Raising a lower bound a few operators at a time: 6 electrons in 5 orbitals of the molecule C=CC=C=O with its C1–H6 and C1–H7 bonds stretched to 1.25 Å

The molecule C₄H₄O (SMILES C=CC=C=O, with its heavy atoms numbered from the left), with its C1–H6 and C1–H7 bonds stretched from 1.08 to 1.25 Å. Bond lengths in Å: C1–C2 1.33. We keep 6 electrons in 5 atom-centred combinations of RHF/6-31G orbitals, and freeze the other 30. They are 1 = sp(C1→H6), 2 = s(H6), 3 = p(O), 4 = p(C1), 5 = p(C2).

Let a_p and b_p remove an up and a down electron from orbital p, and E_pq = a_p†a_q + b_p†b_q. Then H = Σ h_pq E_pq + ½ Σ (pq|rs) (E_pq E_rs − δ_qr E_ps) is defined by these rounded integrals, with h_pq = h_qp and (pq|rs) = (qp|rs) = (rs|pq). Any others are set to zero. That can drop small repulsion integrals, apart from their mean field, which we add to h. With that and the rounding, this H is only a model of the active space. Energies are in millihartree.
h11 = −2023, h22 = −1611, h33 = −1768, h44 = −1811, h55 = −1519, h12 = −322, h34 = −20, h35 = 37, h45 = −139
(11|11) = 778, (11|22) = 455, (11|33) = 111, (11|44) = 588, (11|55) = 311, (22|22) = 776, (22|33) = 94, (22|44) = 343, (22|55) = 217, (33|33) = 702, (33|44) = 117, (33|55) = 163, (44|44) = 590, (44|55) = 327, (55|55) = 610
(12|12) = 11, (14|14) = 64, (15|15) = 2, (24|24) = 4, (45|45) = 6
(11|12) = −6, (11|34) = 5, (11|35) = 4, (11|45) = −16, (22|12) = 9, (22|34) = 3, (22|35) = 3, (22|45) = −4, (33|34) = 5, (33|35) = −3, (44|12) = −13, (44|34) = 4, (44|35) = 4, (44|45) = −10, (55|12) = −6, (55|34) = −2, (55|35) = 8, (55|45) = −13
(14|15) = −5, (14|24) = 3

E₀ is the lowest energy of this finite-basis H for N↑ = 3 up and N↓ = 3 down electrons. Write u_p = a_p†a_p and d_p = b_p†b_p for the occupations. ⟨H⟩ is linear in the moments, the expectation values of normal-ordered products, which make up the reduced density matrices (RDMs). As H is real, we can take the state to be real, so that a product and its adjoint have the same moment. We also average every state over exchanging up and down, so that ⟨d1⟩ = ⟨u1⟩ and so on. Minimizing ⟨H⟩ over all values of the moments that meet a chosen set of necessary conditions is a semidefinite program, and gives a lower bound (the variational 2-RDM method, or bootstrap).

The N-representability conditions that we impose are:
- Sum rules: ⟨(N↑ − 3)X⟩ = ⟨(N↓ − 3)X⟩ = 0, where X is 1, a_p†a_q or b_p†b_q.
- Box bounds: a product of occupations has a moment between 0 and 1, and any other moment is within ±0.5.
- ⟨A†A⟩ ≥ 0 for each single operator A that is a product of one or two creators or annihilators.
- The square O†O has ⟨O†O⟩ ≥ 0 for every real combination O of the operators in a chosen basis, so that their moment matrix ⟨A†B⟩ is positive semidefinite. It has a block for each way of changing N↑ and N↓, up to exchanging them: a†a (with b†b and 1), a†b, aa, ba, a†a†, a†b†, a and a†. Complete blocks give the P (pair), Q (hole pair) and G (particle–hole) conditions.

This H is small enough to diagonalize, so we do that first. To make a trial state, we take the main kets of the exact lowest state, and optimize and round their amplitudes. This trial state, which we don't normalize, gives an upper bound. In its kets, pq creates the singlet pair a_p†b_q† + a_q†b_p†, and pp creates a_p†b_p†.
ψ = 100|12 33 45⟩ + 86|11 33 45⟩ + 70|12 33 44⟩ + 68|22 33 45⟩ + 61|11 33 55⟩ + 61|12 33 55⟩ + 57|11 33 44⟩ + 53|22 33 44⟩ + 39|22 33 55⟩ + 8|12 34 55⟩ + 7|14 25 33⟩ + 6|11 34 55⟩ − 6|12 35 44⟩ + 6|22 34 55⟩ − 5|22 35 44⟩ − 4|11 35 44⟩ − 4|33 44 55⟩
Its energy is U ≈ −7384.065, and its correlation energy, counted from the determinant of its most occupied natural orbitals, is 48. The orbitals hold 1.09, 0.91, 1.99, 1.04 and 0.97 electrons. By the gap we mean U minus the lower bound, and by a gain or loss a rise or fall of the lower bound. We also solve with complete blocks beforehand, and use that bound and E₀ to judge our progress and decide when to stop.

We start from 36 operators, and add 11 by a quick search that, after each solve, takes the candidate with the highest estimated gain per operator. That gives this basis:
Complete blocks: a, a†
Block a†a: 1, u1, a1†a2, u2, u3, u4, u5, d1, b1†b2, b2†b1, d2, d3, d4, b5†b4, d5
Block a†b: a1†b1, a2†b1, a2†b2, a3†b3, a4†b4, a4†b5, a5†b5
Block ba: b1a1, b2a2, b3a3, b4a4, b5a4, b5a5
Block a†a†: a3†a5†, a4†a5†
Block a†b†: a1†b1†, a2†b2†, a3†b3†, a3†b5†, a4†b4†, a4†b5†, a5†b5†
The bound is then −7450.6.

At each step we look for single operators or small groups that would rule out the current minimizer, and shortlist them, mainly by cheap estimates that use ψ. We try each candidate by solving again, and keep the one that raises the bound most per operator. Those that we show or work through are picked afterwards: the winner, and a sample that favours large gains and violations. Choices are made before rounding, and ties or very near ties are broken arbitrarily. Gains, losses and computed bounds follow from the rounded gaps, so a very small gain or loss shows as zero. Moments, matrix entries, weights and other diagnostics are each rounded from unrounded values, so they can disagree in the last digits, or show as zero when small. Numbers are computed in floating point unless they are called proved. Proved bounds are rounded outwards, and the windows between them come from the printed numbers, as do percentages. By the minimizer we mean the optimal moments, taken near their analytic centre if they aren't unique.

The dual solution is a certificate: it writes ⟨H⟩ as the bound plus nonnegative terms, such as weighted squares. A term's slack is its value in ψ, so the slacks add up to the gap and show where the bound, or ψ, falls short. In a tight certificate, an operator's square can therefore have a large weight only if the operator nearly annihilates ψ. A certificate's split into squares isn't unique, so squares that we quote in different places can come from different splits.

Step 1. The gap is 66.5. We try 30 candidates, and show 9.
(a) The minimizer has ⟨u2a3†a4⟩ = 0.5 (0.02 in ψ; coefficient 12 in ⟨H⟩, counting every term with this moment), ⟨d2a3†a4⟩ = 0.5 (0.02 in ψ; coefficient 12 in ⟨H⟩), ⟨u2⟩ = 0.46, ⟨u3⟩ = 0.99, ⟨u4⟩ = 0.53, ⟨u3u4⟩ = 0.52, ⟨a3†b4†b3a4⟩ = 0 and ⟨a3†b3†b4a4⟩ = 0.00. For O = u2 − 0.8 a3†a4 − 0.8 b3†b4 − 0.5 a4†a3,
⟨O†O⟩ = ⟨u2⟩ + 1.28[⟨u4⟩ − ⟨u3u4⟩] + 0.25[⟨u3⟩ − ⟨u3u4⟩] − 2.6⟨u2a3†a4⟩ − 1.6⟨d2a3†a4⟩ + 1.28⟨a3†b4†b3a4⟩ + 0.8⟨a3†b3†b4a4⟩ = 0.59 (diagonal) − 2.10 (cross terms) = −1.51, against 0.51 in ψ.
Adding a3†a4, a4†a3 and b3†b4 gains 12.1, and separately they gain 11.3, 8.3 and 11.5.
(b) The minimizer has ⟨a1†b4†b1a4⟩ = −0.33 (−0.01 in ψ; coefficient 128 in ⟨H⟩) and ⟨a1†b4†b2a4⟩ = 0.25 (0.00 in ψ; coefficient 12 in ⟨H⟩). For A = a1†b2, B = a1†b1 and C = a4†b4,
⟨A†A⟩ = ⟨u2⟩ − ⟨u1d2⟩ = 0.15
⟨A†B⟩ = ⟨a1†a2⟩ − ⟨d1a1†a2⟩ = 0.23, ⟨B†B⟩ = ⟨u1⟩ − ⟨u1d1⟩ = 0.31
⟨A†C⟩ = −⟨a1†b4†b2a4⟩ = −0.25, ⟨B†C⟩ = −⟨a1†b4†b1a4⟩ = 0.33, ⟨C†C⟩ = ⟨u4⟩ − ⟨u4d4⟩ = 0.35
So O = A − 0.9B + 0.9C has ⟨O†O⟩ = −0.71, against 0.26 in ψ.
Adding a1†b2 gains 28.3.
Gains from other candidates: a3†a4 → 11.3; b3†b4 → 11.5; b2a1 → 6.9; b1a2 → 6.9; b4a3 → 0.8; a1†a3† and a1†a4† → 3.8; a2†b1† → 8.7.
We keep a1†b2, which moves an electron from s(H6) to sp(C1→H6) and flips its spin. The operator a1†b2 − 0.9 a1†b1 takes an electron from the antibonding combination of s(H6) and sp(C1→H6), φ2 − 0.9φ1 (where φ_p is orbital p), which holds only 0.014 down electrons. So its square averages to only 0.013 in ψ, against 0.15 for a1†b2 alone. The new certificate has a1†b2 in the square of a1†b1 − 0.88 a1†b2 + 0.45 a2†b1 − 0.12 a4†b4 + …, with weight 296, and its cross terms with a1†b2 supply −522 of the coefficient −1288 of ⟨a1†a2⟩ in ⟨H⟩.

Step 2. The gap is 38.2. We try 30 candidates, and show 9.
(a) The minimizer has ⟨d2a3†a5⟩ = 0.5 (−0.02 in ψ; coefficient 12 in ⟨H⟩) and ⟨d2a3†a4⟩ = 0.5 (0.02 in ψ; coefficient 12 in ⟨H⟩). For A = a3†b2†, B = a5†b2† and C = a4†b2†,
⟨A†A⟩ = 1 − ⟨u2⟩ − ⟨u3⟩ + ⟨u2d3⟩ = 0.01
⟨A†B⟩ = −⟨a3†a5⟩ + ⟨d2a3†a5⟩ = 0.57, ⟨B†B⟩ = 1 − ⟨u2⟩ − ⟨u5⟩ + ⟨u2d5⟩ = 0.24
⟨A†C⟩ = −⟨a3†a4⟩ + ⟨d2a3†a4⟩ = 0.44, ⟨B†C⟩ = −⟨a4†a5⟩ + ⟨d2a4†a5⟩ = −0.37, ⟨C†C⟩ = 1 − ⟨u2⟩ − ⟨u4⟩ + ⟨u2d4⟩ = 0.29
So O = A − 0.8B − 0.7C has ⟨O†O⟩ = −1.6, against 0.02 in ψ.
Adding a3†b2†, a4†b2† and a5†b2† would constrain ⟨d2a3†a4⟩ and ⟨d2a3†a5⟩, whose box-bound terms have slack 3.9 + 2.1 = 6.0. They gain 8.3, though none of them helps alone.
(b) The minimizer has ⟨u2a3†a4⟩ = 0.5 (0.02 in ψ; coefficient 12 in ⟨H⟩), ⟨d1a3†a4⟩ = −0.45 (0.02 in ψ; coefficient 20 in ⟨H⟩), ⟨u1⟩ = 0.54, ⟨u2⟩ = 0.47, ⟨u4⟩ = 0.53, ⟨u1d2⟩ = 0.31 and ⟨u3u4⟩ = 0.52. For O = b3†b4 + 0.6 u1 − 0.6 d2,
⟨O†O⟩ = [⟨u4⟩ − ⟨u3u4⟩] + 0.36⟨u1⟩ + 0.36⟨u2⟩ + 1.2⟨d1a3†a4⟩ − 1.2⟨u2a3†a4⟩ − 0.72⟨u1d2⟩ = 0.01 + 0.19 + 0.17 − 0.54 − 0.60 − 0.22 = −0.99, against 0.15 in ψ.
Adding b3†b4 would constrain ⟨d2a3†a4⟩, ⟨u2a3†a4⟩ and ⟨d4a3†a4⟩, whose box-bound terms have slack 3.9 + 3.9 + 1.9 = 9.7. It gains 11.9.
(c) The minimizer has ⟨d4a3†a4⟩ = 0.5 (0.02 in ψ; coefficient 16 in ⟨H⟩), ⟨u3d4⟩ = 0.52 and ⟨u4d4⟩ = 0.19. For O = b4a4 − 0.7 b3a4,
⟨O†O⟩ = ⟨u4d4⟩ + 0.49⟨u3d4⟩ − 1.4⟨d4a3†a4⟩ = 0.19 + 0.25 − 0.70 = −0.26, against 0.40 in ψ.
Adding b3a4 would constrain ⟨d4a3†a4⟩, whose box-bound term has slack 1.9. It gains 1.8.
Gains from other candidates: a3†a4 → 11.6; a3†a4, b3†b4 and b4†b3 → 12.2; b3†b5 → 6.1; b4†b3 → 8.7; a3†b2 and a4†b2 → 3.9; a2†b3†, a2†b4† and a2†b5† → 8.3.
We keep b3†b4, which moves an electron from p(C1) to p(O). Since b3†b4 puts an electron into the nearly full p(O), it nearly annihilates ψ, and its square averages to only 0.0035 there. The new certificate has b3†b4 in the square of b3†b4 + 0.16 d4 + 0.15 d1 − 0.23 + …, with weight 312.

Step 3. The gap is 26.29. We try 32 candidates, and show 9.
Slack in each block or other part of the certificate, leaving out any that rounds to zero: box bounds 10.0, single operators 0.2, a†a 10.0, a†b 2.4, ba 1.9, a†b† 1.3, a† 0.5.
Terms with most slack, taking at most one from each block: 12(0.5 + ⟨a1†b2†b4a4⟩) has 6; the square of b5†b4 − 0.78 u5 − 0.63 u1 + 0.78 + … with weight 55 has 6; 4.0(0.5 − ⟨d2a3†a5⟩) has 2.1.
(a) The minimizer has ⟨a1†b5†b4a2⟩ = 0 (0.24 in ψ; coefficient 0 in ⟨H⟩) and ⟨d1a4†a5⟩ = 0.38 (0.25 in ψ; coefficient −64 in ⟨H⟩). For A = a4†a5, B = b1†b2, C = d1 and D = u4,
⟨A†A⟩ = ⟨u5⟩ − ⟨u4u5⟩ = 0.47
⟨A†B⟩ = ⟨a1†b5†b4a2⟩ = 0, ⟨B†B⟩ = ⟨u2⟩ − ⟨u1u2⟩ = 0.46
⟨A†C⟩ = ⟨d1a4†a5⟩ = 0.38, ⟨B†C⟩ = ⟨a1†a2⟩ = 0.48, ⟨C†C⟩ = ⟨u1⟩ = 0.54
⟨A†D⟩ = ⟨a4†a5⟩ = 0.45, ⟨B†D⟩ = ⟨d4a1†a2⟩ = 0.25, ⟨C†D⟩ = ⟨u1d4⟩ = 0.24, ⟨D†D⟩ = ⟨u4⟩ = 0.53
So O = A + B − 0.9C − 0.7D has ⟨O†O⟩ = −0.60, against 0.12 in ψ.
Adding a4†a5 gains 8.62.
(b) The minimizer has ⟨a1†b2†b4a4⟩ = −0.5 (0.00 in ψ; coefficient 12 in ⟨H⟩), ⟨u1d2⟩ = 0.30 and ⟨u4d4⟩ = 0.19. For O = b4a4 + 0.9 b1a2,
⟨O†O⟩ = ⟨u4d4⟩ + 0.81⟨u1d2⟩ + 1.8⟨a1†b2†b4a4⟩ = 0.19 + 0.24 − 0.90 = −0.47, against 0.42 in ψ.
Adding b1a2 gains 4.92.
(c) The minimizer has ⟨d2a3†a5⟩ = 0.5 (−0.02 in ψ; coefficient 12 in ⟨H⟩), ⟨u2⟩ = 0.47, ⟨u5⟩ = 0.48 and ⟨u3u5⟩ = 0.47. For O = a3†a5 − 0.6 d2,
⟨O†O⟩ = [⟨u5⟩ − ⟨u3u5⟩] + 0.36⟨u2⟩ − 1.2⟨d2a3†a5⟩ = 0.01 + 0.17 − 0.60 = −0.42, against 0.19 in ψ.
Adding a3†a5 gains 4.41.
Gains from other candidates: a3†a5, b3†b5 and b5†b3 → 5.34; b3†b5 → 4.93; b4†b5 → 7.28; b3a4 → 0.00; a3†b2† and a5†b2† → 2.10; a3†b4† → 1.19.
We keep a4†a5, which moves an electron from p(C2) to p(C1). The new certificate has a4†a5 in the square of u5 − 0.85 d1 + 0.73 a4†a5 + 1.27 + …, with weight 135.

In tables, O combines the new operators, and perhaps some already in the basis, so that its square has a negative average at the minimizer.

Step 4. The gap is 17.67. We try 31 candidates, and show 9.
Slack by part: box bounds 10.0, single operators 0.1, a†a 2.6, a†b 2.3, ba 1.8, a†b† 0.7, a† 0.2.
The off-diagonal moments that lower the minimizer's energy most, relative to ψ, are ⟨u1a3†a5⟩ = −0.5 (−0.02 in ψ; coefficient 16 in ⟨H⟩), ⟨a1†b2†b4a4⟩ = −0.5 (0.00 in ψ; coefficient 12 in ⟨H⟩), ⟨d4a3†a5⟩ = −0.28 (−0.01 in ψ; coefficient 16 in ⟨H⟩) and ⟨d1a3†a5⟩ = −0.28 (−0.02 in ψ; coefficient 16 in ⟨H⟩).
add | O | ⟨O†O⟩ | in ψ | gain
a3†a1, a5†a1 | a3†a1 − 0.8 a5†a1 | −0.61 | 0.15 | 1.88
a3†a5 | a3†a5 + 0.6 u1 − 0.6 d2 | −1.1 | 0.14 | 4.29
b3†b1, b5†b1 | b3†b1 − 0.8 b5†b1 | −0.61 | 0.15 | 1.88
b3†b5 | b3†b5 − 0.6 u2 + 0.6 d1 | −1.1 | 0.14 | 4.30
a3†b2, a5†b2 | a3†b2 + 0.8 a5†b2 | −0.63 | 0.19 | 1.92
b1a2 | b4a4 + 0.9 b1a2 | −0.47 | 0.42 | 5.06
a1†a3†, a1†a5† | a1†a3† + 0.8 a1†a5† | −0.57 | 0.18 | 1.70
a1†b2† | a4†b4† + 0.9 a1†b2† | −0.51 | 0.38 | 6.40
a2†b3†, a2†b5† | a2†b3† − 0.8 a2†b5† | −0.72 | 0.14 | 2.09
We keep a1†b2†, which puts a pair into sp(C1→H6) and s(H6). The operator a1†b2† + 1.1 a1†b1† puts an electron into the bonding combination of s(H6) and sp(C1→H6), φ2 + 1.1φ1, which already holds 0.99 down electrons. So its square averages to only 0.016 in ψ, against 0.30 for a1†b2† alone. The new certificate has a1†b2† in the square of a1†b1† + 0.63 a1†b2† + 0.1 a4†b4† − 0.08 a2†b2†, with weight 99, and its cross terms with a1†b2† supply all of the coefficient 12 of ⟨a1†b2†b4a4⟩ in ⟨H⟩.

Step 5. The gap is 11.27. We try 31 candidates, and show 11.
(a) The minimizer has ⟨d2a3†a5⟩ = 0.5 (−0.02 in ψ; coefficient 12 in ⟨H⟩), ⟨u1a3†a5⟩ = −0.5 (−0.02 in ψ; coefficient 16 in ⟨H⟩), ⟨u1⟩ = 0.54, ⟨u2⟩ = 0.46, ⟨u5⟩ = 0.49, ⟨u1d2⟩ = 0.30 and ⟨u3u5⟩ = 0.48. For O = b3†b5 − 0.6 u2 + 0.6 d1,
⟨O†O⟩ = [⟨u5⟩ − ⟨u3u5⟩] + 0.36⟨u2⟩ + 0.36⟨u1⟩ − 1.2⟨d2a3†a5⟩ + 1.2⟨u1a3†a5⟩ − 0.72⟨u1d2⟩ = 0.01 + 0.17 + 0.19 − 0.60 − 0.60 − 0.22 = −1.05, against 0.14 in ψ.
Adding b3†b5 gains 4.16.
(b) The minimizer has ⟨u3⟩ = 1.00, ⟨u1u3⟩ = 0.54, ⟨u1u5⟩ = 0.25 and ⟨a3†a5⟩ = −0.05. For O = a1†a3† + 0.8 a1†a5†,
⟨O†O⟩ = [1 − ⟨u1⟩ − ⟨u3⟩ + ⟨u1u3⟩] + 0.64[1 − ⟨u1⟩ − ⟨u5⟩ + ⟨u1u5⟩] + 1.6[⟨u1a3†a5⟩ − ⟨a3†a5⟩] = 0.00 + 0.14 − 0.72 = −0.58, against 0.18 in ψ.
Adding a1†a3† and a1†a5† gains 1.70, though neither helps alone.
(c) For O = a3†a5 + 0.6 u1 − 0.6 d2,
⟨O†O⟩ = [⟨u5⟩ − ⟨u3u5⟩] + 0.36⟨u1⟩ + 0.36⟨u2⟩ + 1.2⟨u1a3†a5⟩ − 1.2⟨d2a3†a5⟩ − 0.72⟨u1d2⟩ = 0.01 + 0.19 + 0.17 − 0.60 − 0.60 − 0.22 = −1.05, against 0.14 in ψ.
Adding a3†a5 gains 4.15.
Gains from other candidates: a5†a3 → 3.88; a5†a4 → 0.81; b5†b3 → 3.89; a3†b2 and a5†b2 → 1.91; a5†b4 → 0.89; b1a2 → 0.60; a3†b2† and a5†b2† → 2.08; a4†b3† → 0.47.
We keep b3†b5, which moves an electron from p(C2) to p(O). Since b3†b5 puts an electron into the nearly full p(O), it nearly annihilates ψ, and its square averages to only 0.0035 there. The new certificate has b3†b5 in the square of b3†b5 − 0.09 d5 + 0.07 d1 + 0.08 + …, with weight 580, and its cross terms with b3†b5 supply 98 of the coefficient 148 of ⟨a3†a5⟩ in ⟨H⟩.

If a square averages to −v at the minimizer, forcing it up to zero should raise the bound by about kv²/2, where k is its stiffness. A new operator often gains more than that, since it allows other squares too. One extra solve gives the stiffness of every square: 1/k = gᵀ(∇²Φ)⁻¹g, where g is the gradient of that average with respect to the independent moments, and Φ = −μ Σ log det is the interior-point solver's barrier, summed over the blocks and scalar inequalities, at the central path's point with μ = gap/200. These estimates can be a poor guide, so we leave them out at steps where box bounds account for much of the gap.

Step 6. The gap is 7.11. We try 30 candidates, and show 10.
Terms with most slack: the square of a1†b1 + 0.63 a2†b1 − 0.48 a1†b2 − 0.15 a4†b4 + … with weight 392 has 1.6; the square of d1 − 0.52 b1†b2 + 0.35 b2†b1 − 0.9 + … with weight 765 has 1.5.
(a) The minimizer has ⟨a2†b4†b2a5⟩ = −0.05 (0.00 in ψ; coefficient 0 in ⟨H⟩) and ⟨a2†b4†b2a4⟩ = −0.04 (0.02 in ψ; coefficient 8 in ⟨H⟩). For A = a5†b4, B = a1†b2, C = a2†b2 and D = a4†b4,
⟨A†A⟩ = ⟨u4⟩ − ⟨u4d5⟩ = 0.18
⟨A†B⟩ = −⟨a1†b4†b2a5⟩ = 0.030, ⟨B†B⟩ = ⟨u2⟩ − ⟨u1d2⟩ = 0.15
⟨A†C⟩ = −⟨a2†b4†b2a5⟩ = 0.052, ⟨B†C⟩ = −⟨d2a1†a2⟩ = −0.215, ⟨C†C⟩ = ⟨u2⟩ − ⟨u2d2⟩ = 0.30
⟨A†D⟩ = −⟨d4a4†a5⟩ = −0.243, ⟨B†D⟩ = −⟨a1†b4†b2a4⟩ = 0.01, ⟨C†D⟩ = −⟨a2†b4†b2a4⟩ = 0.04, ⟨D†D⟩ = ⟨u4⟩ − ⟨u4d4⟩ = 0.34
So O = A − 0.9B − 0.8C + 0.7D has ⟨O†O⟩ = −0.18, against 0.016 in ψ.
Adding a5†b4 would give the enlarged matrix the lowest eigenvalue −0.078, whose eigenvector's square has stiffness 460, which suggests a gain of 1.4. It gains 0.86.
(b) The minimizer has ⟨a3†b4†b5a5⟩ = 0 (−0.020 in ψ; coefficient 0 in ⟨H⟩), ⟨d5a3†a5⟩ = −0.034 (−0.027 in ψ; coefficient 32 in ⟨H⟩), ⟨u4⟩ = 0.52, ⟨u5⟩ = 0.4855, ⟨u3u5⟩ = 0.4810, ⟨u4u5⟩ = 0.00 and ⟨a4†a5⟩ = 0.460. For O = b3†b5 + 0.4 u5 − 0.3 a5†a4,
⟨O†O⟩ = [⟨u5⟩ − ⟨u3u5⟩] + 0.16⟨u5⟩ + 0.09[⟨u4⟩ − ⟨u4u5⟩] + 0.8⟨d5a3†a5⟩ − 0.6⟨a3†b4†b5a5⟩ − 0.24⟨a4†a5⟩ = 0.0045 + 0.0777 + 0.0468 − 0.0272 + 0.0000 − 0.1104 = −0.0086, against 0.0065 in ψ.
Adding a5†a4 would give eigenvalue −0.046 and stiffness 0.85, so we expect less than 0.01. It gains 0.76.
Gains from other candidates: a5†a3 → 0.20; b4†b5 → 0.31; b5†b3 → 0.15; b1a2 → 0.49; b5a3 → 0.36; a2†b1† → 0.25; a3†b4† → 0.44; a4†b3† → 0.36.
We keep a5†b4, which moves an electron from p(C1) to p(C2) and flips its spin. The operator a5†b4 + a4†b4 puts an electron into the bonding combination of p(C2) and p(C1), φ5 + φ4, which already holds 0.96 up electrons. So its square averages to only 0.029 in ψ, against 0.18 for a5†b4 alone. The new certificate has a5†b4 in the square of a4†b4 + 0.9 a5†b4 − 0.68 a4†b5 − 0.13 a1†b1 + …, with weight 80.

Step 7. The gap is 6.25. We try 30 candidates, and show 9.
(a) The minimizer has ⟨a1†b1†b4a4⟩ = −0.026 (−0.003 in ψ; coefficient 128 in ⟨H⟩), ⟨a1†b2†b4a4⟩ = 0.008 (−0.003 in ψ; coefficient 12 in ⟨H⟩), ⟨a1†b1†b5a4⟩ = 0.015 (0.004 in ψ; coefficient −20 in ⟨H⟩), ⟨u1d1⟩ = 0.239, ⟨u1d2⟩ = 0.304, ⟨u4d4⟩ = 0.179, ⟨u4d5⟩ = 0.343, ⟨d1a1†a2⟩ = 0.268, ⟨d4a4†a5⟩ = 0.242 and ⟨a1†b2†b5a4⟩ = 0.025. For O = b1a1 + b4a4 − 0.8 b2a1 − 0.7 b5a4,
⟨O†O⟩ = ⟨u1d1⟩ + ⟨u4d4⟩ + 0.64⟨u1d2⟩ + 0.49⟨u4d5⟩ + 2⟨a1†b1†b4a4⟩ − 1.6⟨d1a1†a2⟩ − 1.4⟨a1†b1†b5a4⟩ − 1.6⟨a1†b2†b4a4⟩ − 1.4⟨d4a4†a5⟩ + 1.12⟨a1†b2†b5a4⟩ = 0.781 (diagonal) − 0.825 (cross terms) = −0.044, against 0.0046 in ψ.
Adding b2a1 would give eigenvalue −0.018 and stiffness 1100, so we expect 0.18. It gains 0.54.
(b) The minimizer has ⟨a1†b3†b5a2⟩ = 0 (−0.021 in ψ; coefficient 0 in ⟨H⟩). For A = b3†b5, B = a2†a1 and C = u2,
⟨A†A⟩ = ⟨u5⟩ − ⟨u3u5⟩ = 0.004
⟨A†B⟩ = ⟨a1†b3†b5a2⟩ = 0, ⟨B†B⟩ = ⟨u1⟩ − ⟨u1u2⟩ = 0.543
⟨A†C⟩ = ⟨d2a3†a5⟩ = −0.023, ⟨B†C⟩ = ⟨a1†a2⟩ = 0.481, ⟨C†C⟩ = ⟨u2⟩ = 0.457
So O = A − 0.5B + 0.5C has ⟨O†O⟩ = −0.010, against 0.012 in ψ.
Adding a2†a1 would give eigenvalue −0.033 and stiffness 0.68, so we expect less than 0.01. It gains 0.19.
Gains from other candidates: a5†a4 → 0.28; b4†b5 → 0.25; b5†b3 → 0.05; a5†b3 → 0.00; b1a2 → 0.15; b5a3 → 0.36; a1†a5†, a2†a4† and a2†a5† → 0.10.
We keep b2a1, which takes a pair from sp(C1→H6) and s(H6). The operator b2a1 − 0.9 b1a1 takes an electron from the antibonding combination of s(H6) and sp(C1→H6), φ2 − 0.9φ1, which holds only 0.014 down electrons. So its square averages to only 0.013 in ψ, against 0.30 for b2a1 alone. The new certificate has b2a1 in the square of b1a1 − 0.72 b2a1 + 0.57 b4a4 − 0.16 b2a2 + …, with weight 34, and its cross terms with b2a1 supply 7.9 of the coefficient 36 of ⟨d2a1†a2⟩ in ⟨H⟩.

Step 8. The gap is 5.71. We try 29 candidates, and show 8.
Off the diagonal, the energy is lowered most by ⟨a1†b4†b1a4⟩ = −0.042 (−0.014 in ψ; coefficient 128 in ⟨H⟩), ⟨a1†b1†b4a4⟩ = −0.021 (−0.003 in ψ; coefficient 128 in ⟨H⟩), ⟨d1a4†a5⟩ = 0.263 (0.253 in ψ; coefficient −64 in ⟨H⟩) and ⟨u4a1†a2⟩ = 0.256 (0.251 in ψ; coefficient −64 in ⟨H⟩).
add | lowest eigenvector of the enlarged matrix | eigenvalue −v | eigenvector's square in ψ | k | kv²/2 | gain
a2†a1 | 0.6 a2†a1 + 0.4 b3†b4 − 0.4 b3†b5 − 0.3 b5†b4 + … | −0.031 | 0.0041 | 0.62 | <0.01 | 0.15
a3†a5 | 0.8 a3†a5 − 0.3 b2†b1 − 0.2 b5†b4 + 0.2 a4†a5 + … | −0.016 | 0.0011 | 0.67 | <0.01 | 0.01
a5†a4 | 0.6 a5†a4 + 0.5 b3†b4 − 0.4 b3†b5 − 0.3 b2†b1 + … | −0.032 | 0.010 | 0.48 | <0.01 | 0.25
b4†b5 | 0.5 b4†b5 − 0.4 a4†a5 + 0.4 b2†b1 − 0.3 d4 + … | −0.014 | 0.0045 | 1400 | 0.14 | 0.26
a3†b5 | 0.7 a3†b5 − 0.4 a5†b5 − 0.4 a4†b4 + 0.3 a5†b4 + … | −0.025 | 0.0025 | 0.50 | <0.01 | 0.10
a4a1, a5a1, a4a2 | 0.8 a4a2 − 0.5 a5a1 − 0.3 a4a1 | −0.016 | 0.012 | 1400 | 0.18 | 0.13
b5a3 | 0.6 b5a5 + 0.5 b2a1 − 0.4 b2a2 + 0.09 b5a3 + … | −0.0027 | 0.0029 | 8500 | 0.03 | 0.05
a5†b4† | 0.6 a5†b4† + 0.5 a1†b2† + 0.4 a2†b2† − 0.4 a4†b5† + … | −0.022 | 0.0008 | 0.65 | <0.01 | 0.09
We keep b4†b5, which moves an electron from p(C2) to p(C1). The operator b4†b5 − d4 takes an electron from the antibonding combination of p(C2) and p(C1), φ5 − φ4, which holds only 0.04 down electrons. So its square averages to only 0.076 in ψ, against 0.48 for b4†b5 alone. The new certificate has b4†b5 in the square of u1 + 0.88 u2 − 0.7 b4†b5 + 0.28 d4 − 1.15 + …, with weight 175.

Step 9. The gap is 5.45. We try 46 candidates, and show 6.
Gains from some candidates: a5†a3 → 0.14; a5†a4 → 0.02; b5†b3 → 0.12; b1a2 and b4a5 → 0.01; a1†a5† and a2†a4† → 0.09; a2†b1†, a4†b3† and a5†b4† → 0.09.
A larger group can help where its members can't. So when progress is slow, we may also add many of a block's operators at once, and repeatedly drop those that the certificate needs least. Of the groups along the way that are small enough for one step (never over 14) and keep over 15% of the gain that the pruning starts with, we take the one that gains most per operator. Blocks that are hardly violated or lack fewer than four operators are left out. A dash means that the operators added gain too little to be worth pruning, or that pruning left no such group.
block | lowest eigenvalue if complete | missing operators | gain from all | group left by pruning | its gain | per operator
a†a | −0.052 | 32 | 2.89 | a2†a5, a4†a1, a5†a2, b1†b4, b1†b5, b2†b4, b2†b5, b4†b1, b5†b1, b5†b2 | 1.97 | 0.20
a†b | −0.033 | 16 | 0.81 | a1†b4, a1†b5, a2†b4, a2†b5, a3†b4, a3†b5, a4†b2, a4†b3, a5†b1, a5†b2 | 0.73 | 0.073
aa | −0.016 | 10 | 0.13 | – | – | –
ba | −0.041 | 18 | 0.68 | b4a1, b4a2, b5a2, b5a3, b1a4, b1a5, b2a5 | 0.58 | 0.083
a†a† | −0.015 | 8 | 0.20 | – | – | –
a†b† | −0.049 | 17 | 0.86 | a1†b4†, a1†b5†, a2†b5†, a3†b1†, a3†b2†, a4†b1†, a4†b2†, a4†b3†, a5†b1†, a5†b2† | 0.81 | 0.081
We keep a2†a5, a4†a1, a5†a2, b1†b4, b1†b5, b2†b4, b2†b5, b4†b1, b5†b1 and b5†b2.

Step 10. The gap is 3.48. We try 29 candidates, and show 10.
Off the diagonal, the energy is lowered most by ⟨a1†b1†b4a4⟩ = −0.012 (−0.003 in ψ; coefficient 128 in ⟨H⟩), ⟨a1†b4†b1a4⟩ = −0.023 (−0.014 in ψ; coefficient 128 in ⟨H⟩), ⟨a3†a5⟩ = −0.0442 (−0.0419 in ψ; coefficient 148 in ⟨H⟩) and ⟨d1a4†a5⟩ = 0.2560 (0.2526 in ψ; coefficient −64 in ⟨H⟩).
add | eigenvector | −v | in ψ | k | kv²/2 | gain
a1†a4 | 0.5 b5†b2 + 0.4 a5†a2 − 0.3 b2†b5 − 0.3 a1†a4 + … | −0.0028 | 0.0077 | 24000 | 0.09 | 0.20
a1†a5 | 0.5 b2†b5 − 0.4 b5†b2 − 0.4 a5†a2 + 0.2 a1†a5 + … | −0.00042 | 0.0063 | 190000 | 0.02 | 0.04
a2†a1 | 0.5 a2†a1 + 0.5 b3†b4 − 0.5 b3†b5 − 0.3 u2 + … | −0.022 | 0.0018 | 0.25 | <0.01 | 0.10
a5†a4 | 0.6 b3†b4 + 0.5 a5†a4 − 0.4 b3†b5 − 0.3 b5†b4 + … | −0.026 | 0.0018 | 0.27 | <0.01 | 0.06
a3†b5 | 0.7 a3†b5 − 0.4 a5†b5 − 0.4 a4†b4 + 0.3 a5†b4 + … | −0.023 | 0.0024 | 0.30 | <0.01 | 0.07
a5†b3 | 0.6 a3†b3 + 0.6 a5†b4 − 0.4 a5†b5 − 0.09 a5†b3 + … | −0.0022 | 0.00035 | 44 | <0.01 | 0.00
a2a1, a5a3, a5a4 | 0.7 a2a1 + 0.7 a5a4 − 0.05 a5a3 | −0.0036 | 0.00054 | 22 | <0.01 | 0.10
a2a1, a5a4 | 0.8 a2a1 + 0.5 a5a4 | −0.0024 | 0.0013 | 14000 | 0.04 | 0.10
a1†a2† | 0.7 a1†a2† + 0.7 a4†a5† | −0.0039 | 0.00032 | 11000 | 0.08 | 0.12
a3†b4† | 0.7 a3†b4† + 0.6 a4†b4† + 0.3 a4†b5† − 0.2 a5†b5† + … | −0.016 | 0.0012 | 0.68 | <0.01 | 0.06
We keep a1†a4, which moves an electron from p(C1) to sp(C1→H6).

Step 11. The gap is 3.28. We try 29 candidates, and show 12.
Slack by part: single operators 0.03, a†a 2.49, a†b 0.35, ba 0.10, a†a† 0.06, a†b† 0.25.
(a) The minimizer has ⟨a3†b4†b5a5⟩ = 0 (−0.020 in ψ; coefficient 0 in ⟨H⟩), ⟨u4⟩ = 0.519, ⟨u5⟩ = 0.4848, ⟨u3u5⟩ = 0.4810, ⟨u4u5⟩ = 0.004, ⟨a4†a5⟩ = 0.461 and ⟨d5a3†a5⟩ = −0.0303. For O = b3†b5 + 0.4 u5 − 0.3 a5†a4,
⟨O†O⟩ = [⟨u5⟩ − ⟨u3u5⟩] + 0.16⟨u5⟩ + 0.09[⟨u4⟩ − ⟨u4u5⟩] + 0.8⟨d5a3†a5⟩ − 0.6⟨a3†b4†b5a5⟩ − 0.24⟨a4†a5⟩ = 0.0038 + 0.0776 + 0.0464 − 0.0242 + 0.0000 − 0.1106 = −0.0070, against 0.0065 in ψ.
Adding a5†a4 would give eigenvalue −0.028 and stiffness 0.27, so we expect less than 0.01. It gains 0.13.
(b) The minimizer has ⟨a1†b3†b4a2⟩ = 0 (0.021 in ψ; coefficient 0 in ⟨H⟩). For A = a3†a4, B = b2†b1, C = d2 and D = u2,
⟨A†A⟩ = ⟨u4⟩ − ⟨u3u4⟩ = 0.0038
⟨A†B⟩ = ⟨a1†b3†b4a2⟩ = 0, ⟨B†B⟩ = ⟨u1⟩ − ⟨u1u2⟩ = 0.545
⟨A†C⟩ = ⟨d2a3†a4⟩ = 0.0177, ⟨B†C⟩ = ⟨a1†a2⟩ = 0.482, ⟨C†C⟩ = ⟨u2⟩ = 0.455
⟨A†D⟩ = ⟨u2a3†a4⟩ = 0.019, ⟨B†D⟩ = ⟨d2a1†a2⟩ = 0.213, ⟨C†D⟩ = ⟨u2d2⟩ = 0.149, ⟨D†D⟩ = ⟨u2⟩ = 0.45
So O = A + 0.5B − 0.5C − 0.1D has ⟨O†O⟩ = −0.011, against 0.0089 in ψ.
Adding a3†a4 would give eigenvalue −0.019 and stiffness 0.37, so we expect less than 0.01. It gains 0.02.
Gains from other candidates: a2†a1 → 0.15; a5†a3 → 0.07; b4†b2 → 0.21; b4†b3 → 0.00; a4†b3 → 0.01; a2a1, a4a3 and a5a4 → 0.29; a2a1, a5a3 and a5a4 → 0.29; a2a1 and a5a4 → 0.29; b1a2 → 0.00; a1†a2† → 0.32.
We keep a1†a2†, which puts a pair into sp(C1→H6) and s(H6).

Step 12. The gap is 2.960. We try 30 candidates, and show 8.
add | eigenvector | −v | in ψ | k | kv²/2 | gain
a2†a1 | 0.5 a2†a1 + 0.5 b3†b4 − 0.5 b3†b5 − 0.3 u2 + … | −0.022 | 0.0018 | 0.22 | <0.001 | 0.124
a5†a3 | 0.6 u3 − 0.4 u5 + 0.3 b1†b2 − 0.09 a5†a3 + … | −0.0027 | 0.0010 | 27 | <0.001 | 0.127
a5†a4 | 0.6 b3†b4 + 0.5 a5†a4 − 0.4 b3†b5 − 0.3 b5†b4 + … | −0.026 | 0.0018 | 0.23 | <0.001 | 0.093
b5†b3 | 0.6 d3 + 0.4 a1†a2 − 0.4 d5 − 0.09 b5†b3 + … | −0.0028 | 0.0013 | 18 | <0.001 | 0.141
a3†b5 | 0.7 a3†b5 − 0.4 a5†b5 − 0.4 a4†b4 + 0.3 a5†b4 + … | −0.023 | 0.0024 | 0.26 | <0.001 | 0.069
a4†b3 | 0.6 a3†b3 + 0.6 a4†b5 − 0.4 a4†b4 + 0.1 a4†b3 + … | −0.0035 | 0.00082 | 45 | <0.001 | 0.012
a5†b3 | 0.7 a3†b3 + 0.6 a5†b4 − 0.4 a5†b5 − 0.09 a5†b3 + … | −0.0021 | 0.00033 | 37 | <0.001 | 0.000
a1†a3†, a1†a5†, a2†a3† | 0.7 a2†a3† − 0.7 a1†a3† + 0.1 a1†a5† | −0.0035 | 0.00012 | 13000 | 0.080 | 0.060
We keep b5†b3, which moves an electron from p(O) to p(C2).

Step 13. The gap is 2.819. We try 30 candidates, and show 6.
Terms with most slack: the square of b2†b5 − 0.83 b5†b2 + 0.68 b1†b5 − 0.65 a5†a2 + … with weight 37 has 1.0.
add | eigenvector | −v | in ψ | k | kv²/2 | gain
a2†a1 | 0.7 b3†b4 + 0.5 a2†a1 − 0.3 u2 + 0.2 u1 + … | −0.017 | 0.0013 | 0.24 | <0.001 | 0.135
a2†a4 | 0.5 b5†b2 − 0.4 a1†a4 − 0.4 b1†b4 − 0.2 a2†a4 + … | −0.00087 | 0.0064 | 19 | <0.001 | 0.020
a5†a4 | 0.7 b3†b4 + 0.5 a5†a4 − 0.3 b5†b4 + 0.2 u4 + … | −0.020 | 0.0014 | 0.23 | <0.001 | 0.084
a5†b3 | 0.7 a3†b3 + 0.6 a5†b4 + 0.3 a4†b5 − 0.1 a5†b3 + … | −0.0025 | 0.00042 | 52 | <0.001 | 0.000
b5a3 | 0.5 b5a5 − 0.5 b5a4 − 0.4 b2a1 + 0.05 b5a3 + … | −0.00081 | 0.00061 | 29000 | 0.010 | 0.004
a3†b4† | 0.7 a3†b4† + 0.5 a4†b5† + 0.4 a4†b4† + 0.4 a5†b5† + … | −0.018 | 0.0003 | 0.25 | <0.001 | 0.008
We keep a2†a1, which moves an electron from sp(C1→H6) to s(H6). To see why u2 and a2†a1 go together, note that u2|12 33 45⟩ = a2†a1|11 33 45⟩. These kets have amplitudes 100 and 86 in ψ, so they cancel in u2 − 1.2 a2†a1. Its square averages to 0.078 in ψ, against 0.45 for u2 alone. The new certificate has a2†a1 in the square of u2 + 0.76 a1†a2 − 0.74 d1 − 0.53 a2†a1 + 0.47 + …, with weight 195, and its cross terms with a2†a1 supply −304 of the coefficient −1288 of ⟨a1†a2⟩ in ⟨H⟩.

With 22 operators added, the bound is −7386.749 and the gap is 2.684. We stop here to keep the program small.

To judge what completing one block would gain, we can add up kv²/2 over the negative eigenvectors that it would have at the last minimizer:
block | lowest eigenvalue | Σ kv²/2 | gain
a†a | −0.025 | 0.005 | 0.297
a†b | −0.024 | <0.001 | 0.106
aa | 0 | 0 | 0.000
ba | −0.0078 | <0.001 | 0.177
a†a† | −0.00049 | 0.007 | 0.018
a†b† | −0.028 | <0.001 | 0.297
Completing every block, which gives all of P, Q and G, would leave a gap of 2.027. Adding the T1 and T2 conditions as well, ⟨O†O + OO†⟩ ≥ 0 for every cubic O, would leave 0.158.

To see which of the first 12 choices still matter, we take each out of the final basis in turn:
operators | gain when added | loss if removed now
a1†b2 | 28.3 | 1.36
b3†b4 | 11.9 | 9.70
a4†a5 | 8.62 | 0.007
a1†b2† | 6.40 | 1.47
b3†b5 | 4.16 | 0.35
a5†b4 | 0.86 | 0.78
b2a1 | 0.54 | 1.56
b4†b5 | 0.26 | 0.37
a2†a5, a4†a1, a5†a2, b1†b4, b1†b5, b2†b4, b2†b5, b4†b1, b5†b1, b5†b2 | 1.97 | 2.56
a1†a4 | 0.20 | 0.40
a1†a2† | 0.32 | 0.298
b5†b3 | 0.141 | 0.152

Call an orbital full if it holds over 1.5 electrons in ψ, empty if under 0.5, and otherwise half-full. This is what the bound loses when a whole class of operators is taken out of the basis, leaving aside the constant and any linear operators:
takes electrons from | puts them into | operators | loss
half-full | half-full | 34 | 381
full | full | 3 | 0.000
half-full | full | 2 | 11.30
full | half-full | 1 | 0.152
half-full, half-full | – | 6 | 2.11
full, full | – | 1 | 0.000
– | half-full, half-full | 8 | 2.33
– | full, half-full | 2 | 0.014
– | full, full | 1 | 0.013

The sum-of-squares certificate for the conditions that we chose, rounded to rational numbers and verified in exact arithmetic, proves E₀ ≥ −7386.750. These are some of its main squares:
weight | operator | slack
1044 | d5 + 0.58 d1 + 0.56 d2 − 0.92 + … | 0.16
519 | d2 + 0.65 u2 + 0.49 d1 − 1.32 + … | 0.16
325 | d1 + 0.89 u1 + 0.5 d4 − 1.43 + … | 0.12
301 | a1†b1 − 0.56 a1†b2 + 0.51 a2†b1 + 0.15 a2†b2 + … | 0.33
231 | u2 + 0.58 a1†a2 − 0.26 a2†a1 − 0.6 + … | 0.14
73 | a1†b2† + 0.74 a1†b1† + 0.56 a4†b4† + 0.54 a2†b2† + … | 0.07

With the trial state, we have proved −7386.750 ≤ E₀ ≤ −7384.065, a window of 2.685, or 5.6% of ψ's correlation energy. Our earlier diagonalization gave E₀ ≈ −7384.214, so the lower bound is off by 2.536 and the upper by 0.149.